Symmetry sectors of spinless fermions on a graph of five sites and eight bonds

The bonds ⟨ij⟩ are 1–2, 1–3, 2–3, 2–4, 2–5, 3–4, 3–5, 4–5. N fermions have H = Σ [V nᵢnⱼ − t(cᵢ†cⱼ + cⱼ†cᵢ)]. Enclose the lowest eigenvalue E₀, and find its symmetry, for
  (a) N = 3; t = −1; V = 1
  (b) N = 3; t = 2 on 2–3, 4–5 and −1 elsewhere; V = 2 on 1–2, 1–3, 2–3 and 4 elsewhere
  (c) N = 3; t = −1 on 2–3, 4–5 and 2 elsewhere; V = −2 on 1–2, 1–3, 4–5 and −4 elsewhere
  (d) N = 3; t = 1; V = −1

Bounds are rounded outwards (lower ones down, upper ones up), and the distance from E₀ to the levels of any other sector is rounded down.

(a) Label each site by its occupation, and order the creation operators by site. A symmetry relabels them, and reordering gives a sign. Split the 10 states by their signs under the site swap (2 3)(4 5) and the site swap (2 3). In a sector, the amplitudes of a few configurations fix the rest, and each row below gives Hψ at one of them.

Sector (+ +), on 11010: one level, 4.

Sector (+ −), on 11010, 01110, 01011: [[0, −1, 0], [−2, 2, −2], [0, −2, 2]]. Its characteristic polynomial is x³ − 4x² − 2x + 4. At x = −1.11 − u, it is −(u³ + 7.33u² + 10.5763u + 0.0760…), which has no zero for u ≥ 0, and at x = −1.1 it has the other sign, 0.029. So the lowest root lies between −1.11 and −1.1.

Sector (− +), on 11010, 10011, 01011: [[2, −1, 0], [−4, 1, 2], [0, 1, 4]]. Its polynomial is x³ − 7x² + 8x + 12 = (x − 3)(x² − 4x − 4). The lowest root is 2 − 2√2 ≈ −0.8284.

Sector (− −), on 11100, 11010, 01110: [[3, 4, 0], [1, 2, −1], [0, −2, 4]]. Each diagonal entry, less the sizes of the rest of its row, gives the start of a Gershgorin disc: −1, 0, 2. So no level is below −1.

So −1.11 ≤ E₀ ≤ −1.1, in sector (+ −). Every level of the other sectors is at least 0.10 higher. A bound from the fully symmetric sector alone would have been false.

(b) Split the 10 states by their signs under the site swap (2 3)(4 5) and the site swap (2 3).

Sector (+ +), on 11010: one level, 2.

Sector (+ −), on 11010, 01110, 01011: [[10, −1, 0], [−2, 12, −2], [0, −2, 14]]. Gershgorin's discs start at 9, 8, 12. So no level is below 8.

Sector (− +), on 11010, 10011, 01011: [[6, −1, 0], [−4, 4, 2], [0, 1, 10]]. Its polynomial is x³ − 20x² + 118x − 188. At x = 2.56 − u, it is −(u³ + 12.32u² + 35.2608u + 0.214…), and at x = 2.57 it is about 0.14. So the lowest root lies between 2.56 and 2.57.

Sector (− −), on 11100, 11010, 01110: [[6, 4, 0], [1, 6, −1], [0, −2, 8]]. Its polynomial is x³ − 20x² + 126x − 244. At x = 3.7 − u, it is −(u³ + 8.9u² + 19.07u + 0.947), and at x = 3.8 it is 0.872. So the lowest root lies between 3.7 and 3.8.

So E₀ = 2, in sector (+ +). Every level of the other sectors is at least 0.56 higher.

(c) Split the 10 states by their signs under the site swap (2 3)(4 5) and the site swap (2 3).

Sector (+ +), on 11010: one level, −4.

Sector (+ −), on 11010, 01110, 01011: [[−8, 2, 0], [4, −13, 4], [0, 4, −11]]. Its polynomial is x³ + 32x² + 311x + 928. At x = −16.72 − u, it is −(u³ + 18.16u² + 79.5952u + 0.267…), and at x = −16.71 it is about 0.53. So the lowest root lies between −16.72 and −16.71.

Sector (− +), on 11010, 10011, 01011: [[−6, 2, 0], [8, −2, −4], [0, −2, −9]]. Gershgorin's discs start at −8, −14, −11. So no level is below −14.

Sector (− −), on 11100, 11010, 01110: [[−8, −8, 0], [−2, −6, 2], [0, 4, −11]]. Gershgorin's discs start at −16, −10, −15. So no level is below −16.

So −16.72 ≤ E₀ ≤ −16.71, in sector (+ −). Every level of the other sectors is at least 0.71 higher. A bound from the fully symmetric sector alone would have been false.

(d) Split the 10 states by their signs under the site swap (2 3)(4 5) and the site swap (2 3).

Sector (+ +), on 11010: one level, −4.

Sector (+ −), on 11010, 01110, 01011: [[0, 1, 0], [2, −2, 2], [0, 2, −2]]. Its polynomial is x³ + 4x² − 2x − 4. At x = −4.3 − u, it is −(u³ + 8.9u² + 19.07u + 0.947), and at x = −4.2 it is 0.872. So the lowest root lies between −4.3 and −4.2.

Sector (− +), on 11010, 10011, 01011: [[−2, 1, 0], [4, −1, −2], [0, −1, −4]]. Its polynomial is x³ + 7x² + 8x − 12 = (x + 3)(x² + 4x − 4). The lowest root is −2 − 2√2 ≈ −4.8284.

Sector (− −), on 11100, 11010, 01110: [[−3, −4, 0], [−1, −2, 1], [0, 2, −4]]. Its polynomial is x³ + 9x² + 20x + 2. At x = −5.3 − u, it is −(u³ + 6.9u² + 8.87u + 0.067), and at x = −5.29 it is about 0.021. So the lowest root lies between −5.3 and −5.29.

So −5.3 ≤ E₀ ≤ −5.29, in sector (− −). Every level of the other sectors is at least 0.46 higher. A bound from the fully symmetric sector alone would have been false.